Blume–Capel model on the diamond lattice, with J₁, J₂, J₃, J₄, h and D

The infinite diamond lattice has sites (0,0,0), (1,1,1), repeated with periods (2,2,0), (2,0,2) and (0,2,2), with metric R² = x² + y² + z². Each site has a spin S = 0 or ±1, and H = Σ J SᵢSⱼ + Σ D Sᵢ² − Σ h Sᵢ, counting each pair once, with couplings labelled by symmetry class.

class | R² | example | pairs per site
1 | 3 | (0,0,0) to (1,1,1) | 2
2 | 8 | (0,0,0) to (2,2,0) | 6
3 | 11 | (0,0,0) to (−3,1,1) | 6
4 | 16 | (0,0,0) to (4,0,0) | 3

Bound the ground-state energy per site, E₀, for (J₁, J₂, J₃, J₄, h, D) = (10, 5, −1, 1, 29, 25), (−5, 1, 2, 1, 36, 11) and (4, 2, 1, 1, 30, 11).

With spatial averages M = ⟨S⟩, Q = ⟨S²⟩ and C = ⟨SᵢSⱼ⟩, the energy per site is E = 2J₁C₁ + 6J₂C₂ + 6J₃C₃ + 3J₄C₄ − hM + DQ. An inequality that holds in every state of a small cluster can be averaged over all the cluster's symmetry images. That makes it a linear constraint on these moments in any configuration, periodic or not. Below, a, b, c, … are the values on a cluster's sites, in order, and brackets give the classes of their pairs. Each step adds a constraint that the last optimum violates, and minimizes E again. The steps were picked from a wider search, with the final certificate known.

For (10, 5, −1, 1, 29, 25), E = −29M + 25Q + 20C₁ + 30C₂ − 6C₃ + 3C₄. Term by term, E ≥ −88 at the moments (M, Q, C₁, C₂, C₃, C₄) = (1, 0, −1, −1, 1, −1).
On the site a (0,0,0), the integer N = a has ⟨N⟩ = M and ⟨N²⟩ = Q, so N(N−1) ≥ 0 gives L₁ = −M + Q ≥ 0. It was −1 at the last optimum; now linear programming gives E ≥ −63 at (1, 1, −1, −1, 1, −1).
On (0,0,0), (2,2,0) [in class 2], (a+b)(a+b−1) ≥ 0 gives L₂ = −M + Q + C₂ ≥ 0. It was −1; now E ≥ −34 at (0, 1, −1, −1, 1, −1).
On the triangle a (0,0,0), b (2,2,0), c (1,1,1) [ac, bc in class 1; ab in 2], (a+b+c)(a+b+c−1) ≥ 0 gives L₃ = −3M + 3Q + 4C₁ + 2C₂ ≥ 0. It was −3; now E ≥ −19 at (0, 1, −1/4, −1, 1, −1).
On the tetrahedron a (3,1,−1), b (2,−2,0), c (0,0,0), d (2,0,2) [bc, bd, cd in 2; ab, ac, ad in 3], N = b+c+d−a has ⟨N⟩ = 2M and ⟨N²⟩ = 4Q + 6C₂ − 6C₃, so N(N−1) ≥ 0 gives L₄ = −M + 2Q + 3C₂ − 3C₃ ≥ 0. It was −4; now E ≥ −11 at (0, 1, −1/4, −1, −1/3, −1).
On the regular octahedron a (2,0,−2), b (2,−2,0), c (0,0,0), d (4,0,0), e (2,2,0), f (2,0,2) [ab, ac, ad, ae, bc, bd, bf, ce, cf, de, df, ef in 2; af, be, cd in 4], N = a+b+c+d+e+f has ⟨N⟩ = 6M and ⟨N²⟩ = 6Q + 24C₂ + 6C₄, so (N−1)(N−2) ≥ 0 gives L₅ = 1 − 9M + 3Q + 12C₂ + 3C₄ ≥ 0. It was −11; now E ≥ −1 at (2/3, 2/3, 0, 0, 2/9, 1).
The certificate is E + 1 = L₁ + 2L₂ + 5L₃ + 2L₄ + L₅, in which no term is negative. From above, a search of periodic cells suggests S = +1 where 2x + z ≡ 0 mod 5; otherwise S = 0 (10-site cell). Per cell SᵢSⱼ sums to 0 over 20, 0 over 60, 4 over 60 and 2 over 30 pairs, and the moments are (1/5, 1/5, 0, 0, 1/15, 1/15), so E₀ = −1.
Relative to the ordering energy (a uniformly random configuration’s energy minus this one’s), 50/3 + 1 = 53/3, the gap went 492%, 351%, 187%, 102%, 57%, 0, and dropping one constraint reopens it to 5.0% (L₁), 3.8% (L₂), 113% (L₃), 51% (L₄) or 57% (L₅). The simpler choice of S = +1 at (0,0,0), (1,5,1); otherwise S = 0, with periods (2,0,2), (2,4,−2), (−2,4,2) (8-site cell) has moments (1/4, 1/4, 0, 1/24, 1/8, 0), so the certificate's nonzero terms are L₂ = 1/24 and L₃ = 1/12, and it lies 2·(1/24) + 5·(1/12) = 1/2 above the lower bound.

For (−5, 1, 2, 1, 36, 11), E = −36M + 11Q − 10C₁ + 6C₂ + 12C₃ + 3C₄. With L₁ to L₅, E ≥ −46 at (1, 1, 1, 2/3, −1, −1).
On (0,0,0), (−3,1,1) [in class 3], −a − b + ab ≥ −1 in all 3² states, so L₆ = 1 − 2M + C₃ ≥ 0. It was −2; now E ≥ −24 at (0, 0, 1, 1/6, −1, −1).
On the tetrahedron a (0,0,0), b (2,2,0), c (1,1,1), d (2,0,2) [ac, bc, cd in 1; ab, ad, bd in 2], N = a+b−c+d has ⟨N⟩ = 2M and ⟨N²⟩ = 4Q − 6C₁ + 6C₂, so (N−1)(N−2) ≥ 0 gives L₇ = 1 − 3M + 2Q − 3C₁ + 3C₂ ≥ 0. It was −3/2; now E ≥ −21 at (0, 0, 1, 2/3, −1, −1).
On the tetrahedron a (0,0,0), b (2,2,0), c (3,−1,1), d (1,1,1) [ad, bd in 1; ab, cd in 2; ac, bc in 3], N = a+b+c−d has ⟨N⟩ = 2M and ⟨N²⟩ = 4Q − 4C₁ + 4C₃, so (N−1)(N−2) ≥ 0 gives L₈ = 1 − 3M + 2Q − 2C₁ + 2C₃ ≥ 0. It was −3; now E ≥ −20 at (1, 1, 1, 1, 1, −1).
On (0,0,0), (4,0,0) [in class 4], −a − b + ab ≥ −1 in all 3² states, so L₉ = 1 − 2M + C₄ ≥ 0. It was −2; now E ≥ −159/11 at (6/11, 6/11, 7/22, 1/6, 1/11, 1/11).
On the sites of L₅, N = a+b+c+d+e+f has ⟨N⟩ = 6M and ⟨N²⟩ = 6Q + 24C₂ + 6C₄, so (N−4)(N−5) ≥ 0 gives L₁₀ = 10 − 27M + 3Q + 12C₂ + 3C₄ ≥ 0. It was −9/11; now E ≥ −57/4 at (3/4, 3/4, 5/8, 13/24, 1/2, 1/2).
The certificate is E + 57/4 = (5/4)L₁ + 5L₆ + L₇ + (7/2)L₈ + (9/4)L₉ + (1/4)L₁₀. Take S = 0 at (0,0,0), (1,1,1); otherwise S = +1, with periods (2,0,2), (2,4,−2), (−2,4,2) (8-site cell). Per cell SᵢSⱼ sums to 10 over 16, 26 over 48, 24 over 48 and 12 over 24 pairs, which matches the optimum, so E₀ = −57/4.
Relative to the ordering energy, 22/3 + 57/4 = 259/12, the gap went 147%, 45%, 31%, 27%, 0.95%, 0, and dropping one constraint reopens it to 0.83% (L₁), 15% (L₆), 1.2% (L₇), 31% (L₈), 12% (L₉) or 0.95% (L₁₀). As C₄ = 1/2 − (7/2)L₁ − 6L₆ − 2L₇ + 3L₈ − (1/2)L₉ + (1/2)L₁₀, any configuration within ε of E₀ has 1/2 − (14/5)ε ≤ C₄ ≤ 1/2 + 2ε.

For (4, 2, 1, 1, 30, 11), E = −30M + 11Q + 8C₁ + 12C₂ + 6C₃ + 3C₄. With L₁ to L₁₀, E ≥ −49/6 at (1/2, 1/2, −1/12, 1/6, 0, 0).
On (0,0,0), (1,1,1) [in class 1], (a+b)(a+b−1) ≥ 0 gives L₁₁ = −M + Q + C₁ ≥ 0. It was −1/12; now E ≥ −15/2 at (1/2, 1/2, 0, 0, 0, 2/3).
On a (2,−2,0), b (0,0,0), c (4,0,0), d (2,2,0), e (3,−1,1), f (1,1,1), g (2,0,2) [ae, bf, ce, df, eg, fg in 1; ab, ac, ag, bd, bg, cd, cg, dg, ef in 2; af, be, cf, de in 3; ad, bc in 4], N = a+b+c+d+e+f+g has ⟨N⟩ = 7M and ⟨N²⟩ = 7Q + 12C₁ + 18C₂ + 8C₃ + 4C₄, so (N−2)(N−3) ≥ 0 gives L₁₂ = 6 − 35M + 7Q + 12C₁ + 18C₂ + 8C₃ + 4C₄ ≥ 0. It was −16/3; now E ≥ −37/8 at (1/16, 1/16, 0, 1/6, −15/32, −7/8).
On the sites of L₆, (a+b)(a+b−1) ≥ 0 gives L₁₃ = −M + Q + C₃ ≥ 0. It was −15/32; now E ≥ −17/4 at (1/4, 1/4, 0, 1/6, 0, −1/2).
On the sites of L₉, (a+b)(a+b−1) ≥ 0 gives L₁₄ = −M + Q + C₄ ≥ 0. It was −1/2; now E ≥ −25/6 at (1/2, 1/2, 0, 4/9, 0, 0).
On a (2,0,−2), b (1,−1,−1), c (3,1,−1), d (2,−2,0), e (0,0,0), f (4,0,0), g (2,2,0), k (3,−1,1), l (1,1,1), m (2,0,2) [ab, ac, bd, be, cf, cg, dk, el, fk, gl, km, lm in 1; ad, ae, af, ag, bc, bk, bl, ck, cl, de, df, dm, eg, em, fg, fm, gm, kl in 2; ak, al, bf, bg, bm, cd, ce, cm, dl, ek, fl, gk in 3; am, dg, ef in 4], N = a+b+c+d+e+f+g+k+l+m has ⟨N⟩ = 10M and ⟨N²⟩ = 10Q + 24C₁ + 36C₂ + 24C₃ + 6C₄, so (N−3)(N−4) ≥ 0 gives L₁₅ = 6 − 35M + 5Q + 12C₁ + 18C₂ + 12C₃ + 3C₄ ≥ 0. It was −1; now E ≥ −4 at (1/2, 1/2, 0, 1/3, 1/4, 0).
The certificate is E + 4 = (37/6)L₁ + (1/2)L₁₂ + (1/2)L₁₄ + (1/6)L₁₅. Take S = +1 at (0,−2,−2), (2,0,−2), (1,3,−1), (0,0,0), (−2,2,0), (3,−1,1), (1,1,1), (0,−2,2), (−1,1,3), (1,3,3); otherwise S = 0, with periods (4,4,0), (2,0,6), (4,−6,2) (28-site cell). Per cell SᵢSⱼ sums to 1 over 56, 22 over 168, 29 over 168 and 2 over 84 pairs, and the moments are (5/14, 5/14, 1/56, 11/84, 29/168, 1/42), so −4 ≤ E₀ ≤ −111/28. The gap, (1/2)·(1/21) + (1/2)·(1/42) = 1/28, comes from L₁₂ = 1/21 and L₁₄ = 1/42. The search did not close it.
Relative to the ordering energy, 22/3 + 111/28 = 949/84, the gap went 37%, 31%, 5.8%, 2.5%, 1.8%, 0.32%, and dropping one constraint widens it to 14% (L₁), 3.0% (L₁₂), 2.5% (L₁₄) or 1.8% (L₁₅). The simpler choice of S = +1 where 3x + 5y − z ≡ 0, 3, 8, 19 mod 24; otherwise S = 0 (12-site cell) has moments (1/3, 1/3, 1/24, 1/12, 13/72, 0), so the certificate's nonzero terms are L₁₂ = 1/9 and L₁₅ = 1/6, and it lies (1/2)·(1/9) + (1/6)·(1/6) = 1/12 above the lower bound.

The searches whose results were kept took 3 s.